Barta's rule for hard-core bosons on the complete graph of five sites

The bonds ⟨ij⟩ are 1–2, 1–3, 1–4, 1–5, 2–3, 2–4, 2–5, 3–4, 3–5, 4–5. N bosons, at most one to a site, have H = Σ [V nᵢnⱼ + t(bᵢ†bⱼ + bⱼ†bᵢ)]. Does Barta's rule, that E₀ ≥ min Hψ/ψ for positive ψ, apply to the lowest level E₀ of the sector named? Enclose that level.
  (a) N = 2; t = 1; V = 1; even under the site swap (1 2)(3 4) and even under the site swap (1 3)(2 4)
  (b) N = 2; t = 1; V = −1; even under the site swap (1 2)(3 4) and even under the site swap (1 3)(2 4)
  (c) N = 2; t = 1; V = 6; even under the site swap (1 2)(3 4) and even under the site swap (1 3)(2 4)
  (d) N = 2; t = 2; V = 3; even under the site swap (1 2)(3 4) and even under the site swap (1 3)(2 4)

(a) The amplitudes (with their weights) are ψ₁ on 11000 (2), ψ₂ on 10100 (2), ψ₃ on 10010 (2), ψ₄ on 10001 (4). The weight w counts the configurations that share an amplitude, up to a sign. H is symmetric for the squared norm Σ wψ², and ⟨H⟩ = Σ wψ(Hψ)/Σ wψ². Now
  (Hψ)₁ = ψ₁ + 2ψ₂ + 2ψ₃ + 2ψ₄
  (Hψ)₂ = 2ψ₁ + ψ₂ + 2ψ₃ + 2ψ₄
  (Hψ)₃ = 2ψ₁ + 2ψ₂ + ψ₃ + 2ψ₄
  (Hψ)₄ = ψ₁ + ψ₂ + ψ₃ + 4ψ₄
The rule needs every off-diagonal element of H to be negative or zero. Around ψ₂ → ψ₁ → ψ₃ → ψ₂ the elements are 2, 2, 2. An odd number are positive, and changing the signs of amplitudes keeps the elements' product. So they cannot all be made negative, and the rule does not apply.

For an upper bound, ψ = (−1, 1, 0, 0) has Hψ = (1, −1, 0, 0) and ⟨H⟩ = (−2 − 2)/(2 + 2) = −1. Yet (1, 1, 1, 1) goes to (7, 7, 7, 7), from which the rule would give the false E₀ ≥ 7.

Making every off-diagonal element negative can only lower E₀, as replacing ψ by |ψ| shows, and then the rule holds. That matrix maps (5, 5, 5, 2) to (−19, −19, −19, −7), so E₀ ≥ −19/5 = −3.8. Completing squares keeps the signs:
  ⟨ψ|H + 1|ψ⟩ = 4(ψ₁ + ψ₂ + ψ₃ + ψ₄)² + 16ψ₄² ≥ 0,
so E₀ ≥ −1. The bounds meet, so E₀ = −1.

(b) Now
  (Hψ)₁ = −ψ₁ + 2ψ₂ + 2ψ₃ + 2ψ₄
  (Hψ)₂ = 2ψ₁ − ψ₂ + 2ψ₃ + 2ψ₄
  (Hψ)₃ = 2ψ₁ + 2ψ₂ − ψ₃ + 2ψ₄
  (Hψ)₄ = ψ₁ + ψ₂ + ψ₃ + 2ψ₄
Around ψ₂ → ψ₁ → ψ₃ → ψ₂ the elements are 2, 2, 2, so again the rule does not apply.

For an upper bound, ψ = (1, −1, 0, 0) has Hψ = (−3, 3, 0, 0) and ⟨H⟩ = (−6 − 6)/(2 + 2) = −3. Yet (1, 1, 1, 1) goes to (5, 5, 5, 5), from which the rule would give the false E₀ ≥ 5.

With its off-diagonal elements made negative, H maps (5, 5, 5, 2) to (−29, −29, −29, −11), so E₀ ≥ −29/5 = −5.8. Better,
  ⟨ψ|H + 3|ψ⟩ = 4(ψ₁ + ψ₂ + ψ₃ + ψ₄)² + 16ψ₄² ≥ 0,
so E₀ ≥ −3. The bounds meet, so E₀ = −3.

(c) Now
  (Hψ)₁ = 6ψ₁ + 2ψ₂ + 2ψ₃ + 2ψ₄
  (Hψ)₂ = 2ψ₁ + 6ψ₂ + 2ψ₃ + 2ψ₄
  (Hψ)₃ = 2ψ₁ + 2ψ₂ + 6ψ₃ + 2ψ₄
  (Hψ)₄ = ψ₁ + ψ₂ + ψ₃ + 9ψ₄
Around ψ₂ → ψ₁ → ψ₃ → ψ₂ the elements are 2, 2, 2, so again the rule does not apply.

For an upper bound, ψ = (2, −1, −1, 0) has Hψ = (8, −4, −4, 0) and ⟨H⟩ = (32 + 8 + 8)/(8 + 2 + 2) = 4. Yet (1, 1, 1, 1) goes to (12, 12, 12, 12), from which the rule would give the false E₀ ≥ 12.

With its off-diagonal elements made negative, H maps (5, 5, 5, 2) to (6, 6, 6, 3), so E₀ ≥ 6/5 = 1.2. Better,
  ⟨ψ|H − 4|ψ⟩ = 4(ψ₁ + ψ₂ + ψ₃ + ψ₄)² + 16ψ₄² ≥ 0,
so E₀ ≥ 4. The bounds meet, so E₀ = 4.

(d) Now
  (Hψ)₁ = 3ψ₁ + 4ψ₂ + 4ψ₃ + 4ψ₄
  (Hψ)₂ = 4ψ₁ + 3ψ₂ + 4ψ₃ + 4ψ₄
  (Hψ)₃ = 4ψ₁ + 4ψ₂ + 3ψ₃ + 4ψ₄
  (Hψ)₄ = 2ψ₁ + 2ψ₂ + 2ψ₃ + 9ψ₄
Around ψ₂ → ψ₁ → ψ₃ → ψ₂ the elements are 4, 4, 4, so again the rule does not apply.

For an upper bound, ψ = (0, 1, −1, 0) has Hψ = (0, −1, 1, 0) and ⟨H⟩ = (−2 − 2)/(2 + 2) = −1. Yet (1, 1, 1, 1) goes to (15, 15, 15, 15), from which the rule would give the false E₀ ≥ 15.

With its off-diagonal elements made negative, H maps (5, 5, 5, 2) to (−33, −33, −33, −12), so E₀ ≥ −33/5 = −6.6. Better,
  ⟨ψ|H + 1|ψ⟩ = 8(ψ₁ + ψ₂ + ψ₃ + ψ₄)² + 32ψ₄² ≥ 0,
so E₀ ≥ −1. The bounds meet, so E₀ = −1.